A one-dimensional cluster ABC with contact forces

The real line holds one particle A of mass 3, one particle B of mass 1 and one particle C of mass 1. H = Σpᵢ²/2mᵢ + Σgᵢⱼδ(xᵢ − xⱼ) over three pairs (ħ = 1), where g(AB) = −2, g(AC) = −1 and g(BC) = −4. Is ABC stable, and where is the bottom E of its spectrum?

Decimal bounds, including those on the margin of stability, are rounded outwards (lower ones down, upper ones up). Percentages come from the printed bounds.

A pair of reduced mass μ has the cusp exp(−κ|x|), with κ = −μg: κ(AB) = 2 × 3/4 = 3/2, κ(AC) = 1 × 3/4 = 3/4 and κ(BC) = 4 × 1/2 = 2. So AB is bound at −½ × 3/2 × 2 = −3/2, AC is bound at −½ × 3/4 × 1 = −3/8 and BC is bound at −½ × 2 × 4 = −4.

Hall–Post: the internal kinetic energy is the sum of the pairs' relative ones with weights (mᵢ + mⱼ)/5, and each weight divides that pair's energy. That gives E ≥ −(3/2)/(4/5) − (3/8)/(4/5) − 4/(2/5) = −395/32 ≥ −12.3438.

Barta: E is at least the least Hψ/ψ of any positive ψ. The product ψ of the three cusps cancels every δ, and decays in each gap at the rate a = Σκ of the pairs spanning it. With vᵢ = −∂ᵢ ln ψ/mᵢ, the three orderings up to reflection have
ordering | a | v | Hψ/ψ = −Σ½mv² | probability
ABC | 9/4, 11/4 | −3/4, −1/2, 11/4 | −27/32 − 1/8 − 121/32 = −19/4 | 7/17
ACB | 9/4, 7/2 | −3/4, −5/4, 7/2 | −27/32 − 25/32 − 49/8 = −31/4 | 11/34
BAC | 7/2, 11/4 | −7/2, 1/4, 11/4 | −49/8 − 3/32 − 121/32 = −10 | 9/34
The least value, in BAC, proves E ≥ −10. The probabilities go as 1/Πa, and averaging gives E ≤ −967/136 ≤ −7.1102.

The v need not be a gradient. Squaring ∂ᵢ + mᵢvᵢ proves E ≥ −max Σ½mv² whenever the separation speeds of two neighbours, before and after their exchange, add up to at least −2g: 4 for AB, 2 for AC and 8 for BC. The optimum rounds to this, with v reversed and negated in mirror images.
ordering | v | Σ½mv²
ABC | −1.04, −0.26, 3.37 | 7.33465
ACB | −0.82, −0.95, 3.42 | 7.30805
BAC | −3, 0.22, 2.35 | 7.33385
In BAC, for instance, BA has 3.22 + 0.78 = 4 with ABC and AC has 2.13 − 0.13 = 2 with BCA. Hence E ≥ −7.33465.

For an upper bound, let the rate in a gap depend freely on the two groups that it separates: a = 2.6 for A–BC, 3.3 for B–AC and 2.9 for C–AB.
ordering | probability | v | Σ½mv² | contacts Σga
ABC | 0.3750 | −13/15, −0.3, 2.9 | 5.377 | −5.2 − 11.6 = −16.8
ACB | 0.3295 | −13/15, −0.7, 3.3 | 6.817 | −2.6 − 13.2 = −15.8
BAC | 0.2955 | −3.3, 2/15, 2.9 | 9.677 | −6.6 − 2.9 = −9.5
The unrounded entries give E ≤ −7.1919, and sums of 3, 8 and 24 such functions give −7.2082, −7.2407 and −7.2465 (0.74 s).

Against E ≤ −7.2465, relative gaps are 70% for Hall–Post, 38% for Barta and 1.1% for the unrounded v, whose bound is −7.3257 (10 ms). Uncertified, the optimum's multipliers (and the trial state) give probability 0.331 (0.362) to ABC, 0.326 (0.323) to ACB and 0.343 (0.315) to BAC, while ⟨δ⟩ is 2.06 (1.99) for AB, 1.61 (1.67) for AC and 2.23 (2.21) for BC.

Thresholds are −4 for A + BC, −3/2 for C + AB and −3/8 for B + AC. So ABC is stable, by at least 3.2465 and at most 3.3257, against A + BC.